Lowest level of a pentomino with repulsive and attractive walls

A · ·
B · ·
C D E

In the union of these 5 unit squares, a particle has the energy ∫|∇ψ|² + ∮αψ², so that ∂ψ/∂n + αψ = 0 on the boundary. Here α = −1 along the right of AB; and α = 3 on every other wall. Bound the lowest eigenvalue λ, in the continuum, and decide its sign. Also bound s = ∫ψ² over the wall with α = −1, for the normalized ground state.

Bounds are rounded outwards (lower ones down, upper ones up). Gaps and the bounds on s come from the printed numbers.

A constant ψ gives λ ≤ (3×10 − 1×2)/5 = 28/5. Along a straight run of squares, the energy per unit probability is at least the lowest level of an interval with the same length and end coefficients.

direction | runs | length | α at the ends | level ≥
along x | A, B | 1 | −1, 3 | −0.610
along x | CDE | 3 | 3, 3 | 0.741
along y | ABC | 3 | 3, 3 | 0.741
along y | D, E | 1 | 3, 3 | 3.906

No square's two runs are cheaper than A's, so slicing gives λ ≥ 0.131.

From above, try a piecewise bilinear ψ with these corner values:

 2  7  ·  ·
 4 20  ·  ·
 3  5  0  0
 0  1  0  0

Summed over A to E, ∫|∇ψ|² = (1120 + 1066 + 88 + 94 + 0)/6 = 1184/3 and ∫ψ² = (2980 + 2788 + 226 + 124 + 0)/36 = 3059/18. The integral of ψ² is 1114/3 where α = −1 and 56 where α = 3. So λ ≤ 492/437 ≤ 1.126.

Hersch's method gives each shared edge its own number p, and adds p∫ψ² over that edge to the energy on one side and −p∫ψ² on the other, which changes nothing in total. Each square then separates into intervals with these Robin coefficients at their ends (α at walls), and λ is at least the lowest square's level. The table gives each interval's two coefficients and its ground state, with rounded constants and coordinates measured within the square, and adds up the exact levels, each rounded down.

square | x ends: ground state | y ends: ground state | level ≥
A | (3, −1): sinh(0.781x + 0.27) | (−0.13, 3): sin(1.10(1−y) + 0.35) | −0.610 + 1.213 = 0.603
B | (3, −1): sinh(0.781x + 0.27) | (1.67, 0.13): sin(1.10y + 0.58) | −0.610 + 1.218 = 0.608
C | (3, 1.81): sin(1.81x + 0.54) | (3, −1.67): sinh(1.63y + 0.61) | 3.284 − 2.667 = 0.617
D | (−1.81, 1.84): sinh(1.81(1−x) + 2.4) | (3, 3): sin(1.98y + 0.58) | −3.274 + 3.906 = 0.632
E | (−1.84, 3): sinh(1.82(1−x) + 0.70) | (3, 3): sin(1.98y + 0.58) | −3.299 + 3.906 = 0.607

Hence λ ≥ 0.603, set by A. Subdividing tightens this. Each row below uses the optimal p on its grid for the lower bound, and Rayleigh–Ritz with piecewise biquadratic functions for the upper one. The best trial state's kinetic energy is 2.37. Graded parts grow as 1:3:5:… from both ends.

parts per side | numbers p | functions | lower | upper | gap/kinetic energy | time
1 | 4 | 33 | 0.607 | 0.763 | 6.6% | 8 ms
2 equal | 28 | 105 | 0.646 | 0.729 | 3.5% | 10 ms
4 graded | 136 | 369 | 0.688 | 0.711 | 0.97% | 20 ms
8 graded | 592 | 1377 | 0.7012 | 0.7073 | 0.26% | 50 ms
16 graded | 2464 | 5313 | 0.7051 | 0.7068 | 0.072% | 0.2 s

The attraction is too weak to pull λ below zero, which slicing is the first to prove.

If α = −1 is changed to β, the old ground state shows that the new level is at most 0.7068 + (β + 1)s.

β | lower | upper | hence
−1.5 | −0.6759 | −0.6728 | s ≤ 2.77
−1.1 | 0.4578 | 0.4607 | s ≤ 2.49
−0.9 | 0.9364 | 0.9392 | s ≥ 2.29
−0.5 | 1.7375 | 1.7400 | s ≥ 2.06

The best biquadratic trial state has s = 2.39.